Three electrons on a ring with two barriers

Three electrons (ħ = m = 1) move in the continuum on a ring of circumference 4, with −2 ≤ x ≤ 2, in the potential v(x) = 0.5χ[−1.25, −0.75] + 0.2χ[0.5, 1.5], where χ is 1 on its interval and 0 elsewhere. They have the softened Coulomb repulsion w(r) = 2/√(r² + 0.25) along the chord r = (4/π)|sin(πΔx/4)|. E is the lowest doublet without flux. What does a flux Φ of half a quantum do?

Bounds, including those on w and one-electron levels, are rounded outwards (lower ones down, upper ones up). Tabulated gaps come from the printed numbers.

The lowest one-electron levels are:
Φ | orbital | free wavenumber | energy to first order in v | certified at least
0 | 1 | 0 | 0 + 0.113 | 0.108
0 | 2, 3 | ±(1/2)π | 1.234 + 0.112 ± 0.088 | 1.257, 1.431
0 | 4, 5 | ±π | 4.935 + 0.112 ± 0.040 | 5.006, 5.089
½ | 1, 2 | ±(1/4)π | 0.308 + 0.112 ± 0.016 | 0.402, 0.429
½ | 3, 4 | ±(3/4)π | 2.776 + 0.112 ± 0.034 | 2.856, 2.924
Dropping w gives E ≥ 2 × 0.108 + 1.257 = 1.473, and w ≥ w(4/π) ≥ 1.462 for each of three pairs raises that to 5.859.

A preliminary trial state gives E ≤ 7.58. Bazley's inequality w ≥ P[P(w + c)⁻¹P]⁻¹P − c holds for any projection P and shift c > 0. If P keeps the orbital products with energy under the cutoff 7.58 + 3c, all others stay at or above 7.58, and a finite matrix gives the bound. Projected singly, the pairs in the orbitals (1,1,2), even or odd under exchange, would trade means for harmonic means:
pair | number | ⟨w⟩ | 1/⟨1/(w + 2)⟩ − 2
(1,1) even | 1 | 2.275 | 2.135
(1,2) odd | 1.5 | 2.280 − 0.563 ≈ 1.717 | 1.688
(1,2) even | 0.5 | 2.280 + 0.563 ≈ 2.843 | 2.712
First order is about 1.473 + 2.275 + 1.5 × 1.717 + 0.5 × 2.843 ≈ 7.745. The cutoff 13.58 keeps 48 doublets and gives 7.566. The best trial state's main configurations in the first eight orbitals have these uncertified weights.
orbitals | energy | in that matrix's lowest state | in the best trial state
(1,1,2) | 2 × 0.108 + 1.257 = 1.473 | 0.9594 | 0.9584
(2,3,3) | 1.257 + 2 × 1.431 = 4.119 | 0.0272 | 0.0273
(1,2,5) | 0.108 + 1.257 + 5.089 = 6.454 | 0.0063 | 0.0067
(1,3,4) | 0.108 + 1.431 + 5.006 = 6.545 | 0.0062 | 0.0065
(2,4,4) | 1.257 + 2 × 5.006 = 11.269 | 0.0003 | 0.0003
(2,5,5) | 1.257 + 2 × 5.089 = 11.435 | 0.0003 | 0.0003
all others | – | 0.0003 | 0.0005

Rayleigh–Ritz gives upper bounds, and gaps are relative to w's effect, 6.10.
c | cutoff | states | lower | upper | gap | time
2 | 13.58 | 48 | 7.5661 | 7.5759 | 0.16% | 30 ms
7 | 28.58 | 152 | 7.57219 | 7.57277 | 0.0095% | 40 ms
15 | 52.58 | 394 | 7.572573 | 7.572597 | 0.00039% | 90 ms
30 | 97.58 | 978 | 7.5725857 | 7.5725923 | 0.00011% | 0.51 s
At the fixed cutoff 52.58, c = 0.75 gives 7.572503, c = 7.5 gives 7.572561, c = 15 gives 7.572573 and c = 16.5 gives only the omitted states' 52.58 − 3 × 16.5 = 3.08. Altogether 7.5725857 ≤ E ≤ 7.5725923. Even without w, the enclosures of the orbital energies would leave a gap of 5.4×10⁻⁶.

The same method encloses the other states.
state | bound without w | main orbitals and weight | lower | upper | minus E
lowest quartet at Φ = 0 | 2.796 | (1,2,3), over 99% | 8.3086704 | 8.3086784 | [0.7360781, 0.7360927]
lowest doublet at Φ = ½ | 1.233 | (1,1,2), 95% | 7.3293003 | 7.3293074 | [−0.2432920, −0.2432783]
lowest quartet at Φ = ½ | 3.687 | (1,2,3), over 99% | 9.1951060 | 9.1951131 | [1.6225137, 1.6225274]
The flux lowers the ground state by between 0.2432783 and 0.2432920. The ground state is a doublet at both fluxes.

Other repulsions give:
w | ground state at Φ = 0 | at Φ = ½ | shift
0.2/√(r² + 0.25) | doublet [2.10012, 2.10013] | doublet [1.86093, 1.86095] | [−0.23920, −0.23917]
0.5/√(r² + 0.25) | doublet [3.03068, 3.03070] | doublet [2.79214, 2.79215] | [−0.23856, −0.23853]
1/√(r² + 0.25) | doublet [4.56393, 4.56395] | doublet [4.32502, 4.32504] | [−0.23893, −0.23889]
3/√(r² + 0.25) | doublet [10.51647, 10.51650] | doublet [10.26631, 10.26634] | [−0.25019, −0.25013]